Proving Temple's hypothesis for ¹A′, ³A′ and ³A″ in BeH₂⁴⁺ (isosceles triangle with apex angle 120°, R = 2 bohr)

Two electrons move in the continuum around fixed nuclei: Be and H(2) are each a distance R from H(1), at an angle of 120°, where R = 2. In atomic units Ĥ = h₁ + h₂ + 1/r₁₂, with h = −∇²/2 − 4/r_Be − 1/r_H(1) − 1/r_H(2). Energies omit the nuclear repulsion, 1/2 + 4/2 + 4/3.464 ≈ 3.655. The point group is Cs, with Be at (0.88, 0, 0), H(1) at (−1.01, −0.65, 0) and H(2) at (−2.52, 0.65, 0). In each of the sectors ¹A′ (totally symmetric), ³A′ and ³A″ (transforming like z), the levels are E₀ ≤ E₁ ≤ …, with each multiplet counted once. How much repulsion must a bound on E₁ keep for Temple's inequality to bound E₀?

Bounds are rounded outwards (lower ones and ρ down, upper ones up). Gaps and widths come from the printed numbers, and the gaps are rounded up.

For a normalized ψ of K symmetrized correlated Gaussians, λ = ⟨Ĥ⟩ is an upper bound and r = (Ĥ − λ)ψ is the residual. If λ < ρ ≤ E₁, then (Ĥ − E₀)(Ĥ − ρ) ≥ 0, which gives Temple's E₀ ≥ λ − ‖r‖²/(ρ − λ). Even with half its kinetic energy, h is certified to stay above −18.5. So with T the electrons' kinetic energy and any s > 0, Ĥ + c ≥ (T + s)/2 for c = 37 + s/2. Dividing the product by Ĥ + c discounts the residual's short wavelengths, and gives the weighted bound E₀ ≥ λ − μ(ρ + c)/(ρ − λ) for a certified μ ≥ 2⟨r|(T + s)⁻¹|r⟩. Both norms are rounded up far enough to cover the rounding of λ.

The states of h below −1.13 are counted by the eigenvalues above 1 of its Birman–Schwinger kernel. Expanding that in 1518 Sturmians, with a bound on the rest, shows that eigenvalue number 19 is at most 0.977, so there are only 18: 13×a′ + 5×a″. Gaussian orbitals |i⟩ approximate those, and 11×a′ + 4×a″ more, marked °, allow for correlation. Bounds on their residuals prove h ≥ Σ eᵢ|i⟩⟨i| − 1.13(1 − P), where P projects on all 33. These are the main ones used below, with their radius about the centre of charge, their mean inverse distance from each kind of centre (which shows where they sit) and their e:

orbital | √⟨r²⟩ | ⟨1/r_Be⟩ | ⟨1/r_H(1)⟩ | ⟨1/r_H(2)⟩ | e
1a′ | 0.978 | 4.00 | 0.50 | 0.29 | −8.791
2a′ | 1.25 | 0.86 | 1.01 | 0.42 | −3.205
3a′ | 1.52 | 1.00 | 0.49 | 0.30 | −2.764
1a″ | 1.53 | 1.01 | 0.48 | 0.29 | −2.755
4a′ | 2.0 | 1.03 | 0.37 | 0.24 | −2.602
5a′ | 2.1 | 0.61 | 0.81 | 0.76 | −2.268
2a″ | 2.3 | 0.51 | 0.56 | 0.40 | −1.740
3a″ | 2.5 | 0.49 | 0.40 | 0.29 | −1.527
9a′ | 2.8 | 0.49 | 0.44 | 0.63 | −1.446
10a′ | 3.1 | 0.48 | 0.33 | 0.24 | −1.412
4a″ | 3.2 | 0.48 | 0.32 | 0.23 | −1.402
5a″ | 3.3 | 0.37 | 0.38 | 0.42 | −1.177
6a″° | 2.6 | 0.83 | 0.38 | 0.26 | −0.726
17a′° | 2.7 | 0.67 | 0.63 | 0.49 | −0.611

Without repulsion a configuration has its bare energy, the sum of its e. A state with an electron outside P is only known to lie above −8.791 − 1.13 = −9.921, a ceiling on every bound from these orbitals. Bazley's projection restores part of the repulsion: by Cauchy–Schwarz, 1/r₁₂ is at least the operator that is (Q r₁₂ Q)⁻¹ on a set Q of configurations and 0 elsewhere, so that replacement lowers every level. A bound is set either by an eigenvalue of the matrix inside Q or by something left outside. Q starts from the lowest two configurations. Each later step adds the lowest one outside if that holds the bound down, and otherwise the one that gains most at that step. The first few give a certificate: with their bare energies D on a diagonal and a rounded matrix M ≥ Q r₁₂ Q, completing squares in D + M⁻¹ − x leaves as many negative ones as there are eigenvalues below x. That is done with the exact M⁻¹ and shown rounded, without terms under 0.0005, and rounding M and x can leave it a little below the table's row for the same configurations. The conclusions use each table's last row, and not these short certificates. Each table also shows how far below λ the two bounds on E₀ fall with that ρ, rounded up.

¹A′ has 24·25/2 (a′⊗a′) + 9·10/2 (a″⊗a″) = 345 configurations. With K = 128 (5.8 s), λ = −15.2359535, ‖r‖² = 1.19, s = 10, c = 42 and μ = 1.60×10⁻⁶.

added to Q | its bare energy | ρ set by | ρ | ρ − λ | Temple gap | weighted gap
nothing |  | 1a′ 2a′ | −11.996 | 3.2399535 | 0.368 | 0.0000149
(1a′)² | −8.791 − 8.791 = −17.582 | 1a′ 2a′ | −11.996 | 3.2399535 | 0.368 | 0.0000149
1a′ 2a′ | −8.791 − 3.205 = −11.996 | 1a′ 3a′ | −11.555 | 3.6809535 | 0.324 | 0.0000133
1a′ 3a′ | −8.791 − 2.764 = −11.555 | 1a′ 4a′ | −11.393 | 3.8429535 | 0.310 | 0.0000128
1a′ 4a′ | −8.791 − 2.602 = −11.393 | Q's matrix | −11.354 | 3.8819535 | 0.307 | 0.0000127
1a′ 5a′ | −8.791 − 2.268 = −11.059 | Q's matrix | −11.335 | 3.9009535 | 0.306 | 0.0000126
1a′ 9a′ | −8.791 − 1.446 = −10.237 | Q's matrix | −11.328 | 3.9079535 | 0.305 | 0.0000126
all 345 |  | Q's matrix | −11.280 | 3.9559535 | 0.301 | 0.0000125

Dropping the repulsion already gives ρ > λ. For the first three, with x = −11.355:

rows of M | rows of M⁻¹, to four decimals | diagonal of D + M⁻¹ − x
0.548  −0.092  0.007 | 1.8429  0.1072  −0.0088 | −4.3841
−0.092  1.580  −0.016 | 0.1072  0.6392  0.0074 | −0.0018
0.007  −0.016  1.276 | −0.0088  0.0074  0.7838 | 0.5838

The quadratic form is about −4.384(v₁ − 0.024v₂ + 0.002v₃)² + 0.584(v₃ + 0.012v₂)² + 0.0008v₂². Outside Q nothing is below 1a′ 4a′ at −11.393, so E₁ ≥ −11.393.

³A′ has 24·23/2 (a′⊗a′) + 9·8/2 (a″⊗a″) = 312 configurations. With K = 256 (20 s), λ = −11.315740, ‖r‖² = 1.08, s = 10, c = 42 and μ = 9.64×10⁻⁶.

added to Q | its bare energy | ρ set by | ρ | ρ − λ | Temple gap | weighted gap
nothing |  | 1a′ 3a′ | −11.555 | −0.239260 | no bound | no bound
1a′ 2a′ | −8.791 − 3.205 = −11.996 | 1a′ 4a′ | −11.393 | −0.077260 | no bound | no bound
1a′ 3a′ | −8.791 − 2.764 = −11.555 | Q's matrix | −11.378 | −0.062260 | no bound | no bound
1a′ 4a′ | −8.791 − 2.602 = −11.393 | 1a′ 5a′ | −11.059 | 0.256740 | 4.21 | 0.001162
1a′ 5a′ | −8.791 − 2.268 = −11.059 | Q's matrix | −10.812 | 0.503740 | 2.15 | 0.000597
1a′ 10a′ | −8.791 − 1.412 = −10.203 | Q's matrix | −10.799 | 0.516740 | 2.10 | 0.000583
1a′ 17a′° | −8.791 − 0.611 = −9.402 | Q's matrix | −10.793 | 0.522740 | 2.07 | 0.000576
all 312 |  | Q's matrix | −10.744 | 0.571740 | 1.89 | 0.000528

In this order it takes three configurations to lift ρ above λ. For the first three, with x = −10.812:

rows of M | rows of M⁻¹, to four decimals | diagonal of D + M⁻¹ − x
1.617  −0.014  −0.091 | 0.6207  0.0061  0.0393 | −0.5633
−0.014  1.344  0.012 | 0.0061  0.7442  −0.0058 | 0.0012
−0.091  0.012  1.436 | 0.0393  −0.0058  0.6989 | 0.1179

The quadratic form is about −0.563(v₁ − 0.011v₂ − 0.070v₃)² + 0.121(v₃ − 0.045v₂)² + 0.0010v₂². Outside Q nothing is below 1a′ 5a′ at −11.059, so E₁ ≥ −11.059.

³A″ has 24·9 (a′⊗a″) = 216 configurations. With K = 256 (35 s), λ = −10.706653, ‖r‖² = 1.32, s = 10, c = 42 and μ = 1.31×10⁻⁵.

added to Q | its bare energy | ρ set by | ρ | ρ − λ | Temple gap | weighted gap
nothing |  | 1a′ 2a″ | −10.531 | 0.175653 | 7.52 | 0.002347
1a′ 1a″ | −8.791 − 2.755 = −11.546 | 1a′ 2a″ | −10.531 | 0.175653 | 7.52 | 0.002347
1a′ 2a″ | −8.791 − 1.740 = −10.531 | 1a′ 3a″ | −10.318 | 0.388653 | 3.40 | 0.001068
1a′ 3a″ | −8.791 − 1.527 = −10.318 | 1a′ 4a″ | −10.193 | 0.513653 | 2.57 | 0.000812
1a′ 4a″ | −8.791 − 1.402 = −10.193 | Q's matrix | −10.110 | 0.596653 | 2.22 | 0.000701
1a′ 6a″° | −8.791 − 0.726 = −9.517 | Q's matrix | −10.102 | 0.604653 | 2.19 | 0.000692
1a′ 5a″ | −8.791 − 1.177 = −9.968 | Q's matrix | −10.095 | 0.611653 | 2.16 | 0.000684
all 216 |  | Q's matrix | −10.079 | 0.627653 | 2.11 | 0.000667

Dropping the repulsion already gives ρ > λ. For the first three, with x = −10.111:

rows of M | rows of M⁻¹, to four decimals | diagonal of D + M⁻¹ − x
1.329  −0.266  0.012 | 0.7689  0.0823  −0.0019 | −0.6661
−0.266  2.484  −0.058 | 0.0823  0.4116  0.0095 | −0.0084
0.012  −0.058  2.397 | −0.0019  0.0095  0.4174 | 0.2104

The quadratic form is about −0.666(v₁ − 0.124v₂ + 0.003v₃)² + 0.210(v₃ + 0.044v₂)² + 0.0014v₂². Outside Q nothing is below 1a′ 4a″ at −10.193, so E₁ ≥ −10.193.

Below, E₀ is enclosed by λ and the smallest gap. Separate Ritz calculations bound E₁ from above. The width of E₀'s enclosure is given relative to the ionization energy (the ion's ground energy, from a separate trial function, less this level's upper bound: −8.790 + 15.235 = 6.445 for ¹A′, −8.790 + 11.315 = 2.525 for ³A′, −8.790 + 10.706 = 1.916 for ³A″).

sector | leading configurations of E₀ → E₁ (uncertified) | E₀ | width | E₁ | E₁ − E₀
¹A′ | (1a′)² (98%) → 1a′ 2a′ (89%) | [−15.2359660, −15.2359535] | 0.00019% | [−11.28, −11.261] | [3.955, 3.975]
³A′ | 1a′ 2a′ (94%) → 1a′ 3a′ (87%) | [−11.316268, −11.315740] | 0.021% | [−10.744, −10.733] | [0.571, 0.584]
³A″ | 1a′ 1a″ (94%) → 1a′ 2a″ (90%) | [−10.707320, −10.706653] | 0.035% | [−10.079, −10.056] | [0.627, 0.652]

The second Ritz value of ψ's Gaussians, −11.167 in ¹A′ and −10.626 in ³A′, is above E₁ and would be a false ρ. The lowest triplet is ³A′, as the same methods give ³A″ ≥ −10.707320.